The order of the low levels of LiHe₂⁵⁺ (line with spacings R and 2R, R = 1 bohr)

Two electrons move in the continuum around fixed nuclei: He(1), Li and He(2) lie on a line in that order, with spacings R and 2R, where R = 1. In atomic units Ĥ = h₁ + h₂ + 1/r₁₂, with h = −∇²/2 − 2/r_He(1) − 3/r_Li − 2/r_He(2). Energies omit the nuclear repulsion, 6/1 + 6/2 + 4/3 ≈ 10.333. The point group is C∞v, of whose rotations about the z axis only multiples of 45° are used to sort the states. Levels are numbered 1¹Σ⁺, 2¹Σ⁺, … in each sector. How much of their order can be proved?

Bounds are rounded outwards (lower ones down, upper ones up). Gaps come from the printed numbers.

The states of h below −1.28 are counted by the eigenvalues above 1 of its Birman–Schwinger kernel. Expanding that in 1950 Sturmians, with a bound on the rest, shows that eigenvalue number 26 is at most 0.982, so there are only 25: 9×σ + 5×π + 2×δ + φ. Gaussian orbitals |i⟩ approximate those, and δ + 5×σ + 3×π more allow for correlation. Bounds on their residuals prove h ≥ Σ eᵢ|i⟩⟨i| − 1.28(1 − P), where P projects on all 38. These are the main ones used below, with their radius about the centre of charge, their mean inverse distance from each kind of centre (which shows where they sit) and their e:

orbital | √⟨r²⟩ | ⟨1/r_He(1)⟩ | ⟨1/r_Li⟩ | ⟨1/r_He(2)⟩ | e
1σ | 0.713 | 1.18 | 2.90 | 0.48 | −7.603
2σ | 1.35 | 2.03 | 1.23 | 0.44 | −4.882
3σ | 1.73 | 0.48 | 0.66 | 1.85 | −4.208
1π | 1.39 | 0.80 | 0.98 | 0.44 | −3.408
4σ | 1.7 | 0.58 | 0.90 | 0.76 | −2.937
2π | 2.0 | 0.55 | 0.58 | 0.60 | −2.386
5σ | 2.0 | 0.70 | 0.70 | 0.58 | −2.277

Without repulsion a configuration has its bare energy, the sum of its e. A state with an electron outside P is only known to lie above −7.603 − 1.28 = −8.883, a ceiling on every bound from these orbitals. Bazley's projection restores part of the repulsion: by Cauchy–Schwarz, 1/r₁₂ is at least the operator that is (Q r₁₂ Q)⁻¹ on a set Q of configurations and 0 elsewhere, so that replacement lowers every level. Here Q holds all 1444 products, and the true Ĥ in the same space gives upper bounds (25 s). Each gap is relative to the level's distance below the one-electron ion at −7.596.

level | leading configuration (uncertified) | its bare energy | lower | upper | gap
1¹Σ⁺ | (1σ)² 96% | −7.603 − 7.603 = −15.206 | −13.650 | −13.518 | 2.2%
1³Σ⁺ | 1σ 2σ 95% | −7.603 − 4.882 = −12.485 | −11.635 | −11.611 | 0.60%
2¹Σ⁺ | 1σ 2σ 50% | −7.603 − 4.882 = −12.485 | −11.436 | −11.399 | 0.97%
2³Σ⁺ | 1σ 3σ 95% | −7.603 − 4.208 = −11.811 | −11.268 | −11.253 | 0.41%
3¹Σ⁺ | 1σ 3σ 49% | −7.603 − 4.208 = −11.811 | −11.131 | −11.047 | 2.4%
1³Π | 1σ 1π 97% | −7.603 − 3.408 = −11.011 | −10.223 | −10.200 | 0.88%
1¹Π | 1σ 1π 94% | −7.603 − 3.408 = −11.011 | −10.126 | −10.082 | 1.8%
3³Σ⁺ | 1σ 4σ 97% | −7.603 − 2.937 = −10.540 | −9.901 | −9.880 | 0.92%
4¹Σ⁺ | 1σ 4σ 91% | −7.603 − 2.937 = −10.540 | −9.813 | −9.759 | 2.5%
2³Π | 1σ 2π 96% | −7.603 − 2.386 = −9.989 | −9.468 | −9.449 | 1.0%
2¹Π | 1σ 2π 95% | −7.603 − 2.386 = −9.989 | −9.459 | −9.437 | 1.2%
4³Σ⁺ | 1σ 5σ 80% | −7.603 − 2.277 = −9.880 | −9.320 | −9.297 | 1.4%
5¹Σ⁺ | 1σ 5σ 75% | −7.603 − 2.277 = −9.880 | −9.307 | −9.274 | 2.0%

The same calculation puts every other level at −9.228 or above, so exactly 5·1 + 2·2 + 4·3 + 2·6 = 33 states lie lower, counting each level's spin and spatial degeneracy. The proved order is 1¹Σ⁺ < 1³Σ⁺ < 2¹Σ⁺ < 2³Σ⁺ < 3¹Σ⁺ < 1³Π < 1¹Π < 3³Σ⁺ < 4¹Σ⁺ < {2³Π, 2¹Π} < {4³Σ⁺, 5¹Σ⁺}, with overlapping enclosures in braces.

Separate Temple–Lehmann bounds with correlated Gaussians narrow 1¹Σ⁺ to [−13.5268199, −13.5267894], 1³Σ⁺ to [−11.613755, −11.613015], 2¹Σ⁺ to [−11.40184, −11.40158] and 3¹Σ⁺ to [−11.05694, −11.05653].

Where one configuration makes up at least half of both a triplet and a singlet of the same symmetry, the best of these enclosures test Hund's rule. The means are those of the pure configuration in each spin:

configuration | levels | ⟨r₁₂⟩ | ⟨1/r₁₂⟩ | singlet − triplet | lower level
1σ 2σ | 1³Σ⁺, 2¹Σ⁺ | 1.28, 1.04 | 0.899, 1.31 | [0.211175, 0.212175] | triplet
1σ 1π | 1³Π, 1¹Π | 1.40, 1.27 | 0.844, 1.02 | [0.074, 0.141] | triplet
1σ 4σ | 3³Σ⁺, 4¹Σ⁺ | 1.76, 1.72 | 0.676, 0.832 | [0.067, 0.142] | triplet
1σ 2π | 2³Π, 2¹Π | 2.08, 2.07 | 0.561, 0.578 | [−0.010, 0.031] | undecided
1σ 5σ | 4³Σ⁺, 5¹Σ⁺ | 1.95, 1.93 | 0.646, 0.701 | [−0.010, 0.046] | undecided